Two-sided bounds for a Dirac particle in an algebraic well

In the continuum in two dimensions (ħ = c = 1, unit mass), the radial Dirac equations are G′ + κG/r = (1 + E − V)F and F′ − κF/r = (1 − E + V)G, with V = −1.2/(1 + 0.1r²)². Bound the lowest level above −1 for κ = −1/2, κ = −3/2 and κ = 1/2. Errors are relative to the binding energy 1 − E.

Bounds are rounded outwards (lower ones down, upper ones up). Errors come from the printed numbers.

Eliminating F shows that Q = ∫[(G′ + κG/r)²/(1 + E − V) + (1 − E + V)G²] dr vanishes on an eigenfunction. Its denominator is positive for E > −1, as V ≤ 0. Completing the square with any guess y(r) for −F/G gives Q ≥ ∫(1 + y²)(L − E)G² dr, where L = V + (1 − y² + y′ − 2κy/r)/(1 + y²). So E ≥ inf L. Since Q falls as E rises, any G with Q < 0 at a trial energy under 1 puts a level below it (Talman's minimax). Averages are taken in G². From a simple start, and with coefficients from convex optimization, each step adds the term that does best and can be rounded and proved in interval arithmetic, with near ties going to the shorter formula. A few of the others, picked by rank, are compared with it, using unrounded and uncertified optima. The tables give L at a few radii, the lower bound's error, and the time to round and prove it. Errors are measured from the middle of a validated node count's interval.

Take κ = −1/2.
1. With y = 0.3, L = V + (0.91 + 0.3/r)/1.09 ≥ 0.113, tightest at r ≈ 0.90.
2. Adding r/(25 + r²) removes 98% of the error. That gain would be 89% as large with r e^(−0.2r) and 39% with 1/(5 + r). With y = 0.003 + 6.79r/(25 + r²), y′ + y/r = 0.003/r + 339.5/(25 + r²)² and L ≥ 0.3487, tightest at r ≈ 0.66 and 3.8.
3. Adding r/√(25 + r²) removes 87% of the error. That gain would be 76% as large with r/(4 + r²) and 27% with r/(0.04 + r²). The constant drops out. With y = 7.8r/(25 + r²) − 0.178r/√(25 + r²), y′ + y/r = 390/(25 + r²)² − 0.178(50 + r²)/(25 + r²)^(3/2) and L ≥ 0.352, tightest at r ≈ 0.99.
A node count gives 0.352477 < E < 0.352478.
step | L(0.1) | L(0.57) | L(1.2) | L(2.1) | L(4) | error | time
1 | 2.390 | 0.192 | 0.147 | 0.388 | 0.726 | 37% | 20 ms
2 | 0.3728 | 0.3489 | 0.3516 | 0.3558 | 0.3492 | 0.58% | 70 ms
3 | 0.35278 | 0.35230 | 0.35208 | 0.35251 | 0.36041 | 0.074% | 0.1 s
G = √r e^(−0.7r) has ⟨V⟩ ≈ −0.84140 and ⟨0.7²/(1.384 − V)⟩ ≈ 0.22467, whose sum is below −0.616, so E ≤ 0.384 (4.9%). G = √r e^(−1.33√(r² + 4)) has ⟨V⟩ ≈ −0.8862713 and ⟨(1.33r/√(4 + r²))²/(1.35299 − V)⟩ ≈ 0.2392609, whose sum is below −0.64701, so E ≤ 0.35299 (0.079%). The Schrödinger equation gives about 0.35617, rest mass included, which these bounds exclude even without the node count.

Take κ = −3/2.
1. With y = 0.4, L = V + (0.84 + 1.2/r)/1.16 ≥ 0.609, tightest at r ≈ 1.6.
2. Adding r e^(−0.2r) removes 89% of the error. That gain would be 96% as large with r/(25 + r²). The constant drops out. With y = 0.28r e^(−0.2r), y′ + 3y/r = 0.056(20 − r)e^(−0.2r) and L ≥ 0.723, tightest at r ≈ 1.4 and 5.8.
3. Adding r/(5 + r) removes 34% of the error. That gain would be 85% as large with r/√(100 + r²). With y = 0.35r e^(−0.2r) − 0.283r/(5 + r), y′ + 3y/r = 0.07(20 − r)e^(−0.2r) − 0.283(20 + 3r)/(5 + r)² and L ≥ 0.728, tightest at r ≈ 1.8 and 4.7.
A node count gives 0.737512 < E < 0.737513.
step | L(0.6) | L(1.3) | L(2.1) | L(3.3) | L(6) | error | time
1 | 1.330 | 0.642 | 0.639 | 0.763 | 0.840 | 49% | 10 ms
2 | 0.781 | 0.724 | 0.735 | 0.747 | 0.724 | 5.5% | 40 ms
3 | 0.8183 | 0.7371 | 0.7299 | 0.7347 | 0.7390 | 3.6% | 80 ms
G = r^(3/2) e^(−0.85r) has ⟨V⟩ ≈ −0.571490 and ⟨0.85²/(1.7454 − V)⟩ ≈ 0.316827, whose sum is below −0.2546, so E ≤ 0.7454 (3.0%). G = r^(3/2) e^(−1.02√(r² + 1.44)) has ⟨V⟩ ≈ −0.5911435 and ⟨(1.02r/√(1.44 + r²))²/(1.73784 − V)⟩ ≈ 0.3289782, whose sum is below −0.26216, so E ≤ 0.73784 (0.12%).

Take κ = 1/2.
1. With y = −0.72/r + 0.3, y′ − y/r = 1.44/r² − 0.3/r and L ≥ 0.562, tightest at r ≈ 1.6.
2. Adding r e^(−0.2r) removes 98% of the error. That gain would be 98% as large with r/(25 + r²). With y = −0.673/r − 0.07 + 0.2853r e^(−0.2r), y′ − y/r = 1.346/r² + 0.07/r − 0.05706r e^(−0.2r) and L ≥ 0.6805, tightest at r ≈ 0.54, 1.7 and 4.4.
A node count gives 0.682798 < E < 0.682799.
step | L(0.3) | L(1) | L(1.9) | L(3.1) | L(5) | error | time
1 | 0.964 | 0.677 | 0.579 | 0.732 | 0.852 | 38% | 70 ms
2 | 0.6906 | 0.6834 | 0.6811 | 0.6844 | 0.6824 | 0.72% | 0.1 s
G = r^(3/2) e^(−0.88r) has ⟨V⟩ ≈ −0.59061 and ⟨(2/r − 0.88)²/(1.694 − V)⟩ ≈ 0.28363, whose sum is below −0.306, so E ≤ 0.694 (3.5%). G = r^(3/2) e^(−1.15√(r² + 2.25)) has ⟨V⟩ ≈ −0.6178130 and ⟨(2/r − 1.15r/√(2.25 + r²))²/(1.68318 − V)⟩ ≈ 0.3009826, whose sum is below −0.31682, so E ≤ 0.68318 (0.12%).

Without the node counts, the best bounds above put E(−3/2) − E(−1/2) between 0.375 and 0.386, and E(1/2) − E(−3/2) between −0.058 and −0.044, which fixes the sign of this spin–orbit splitting.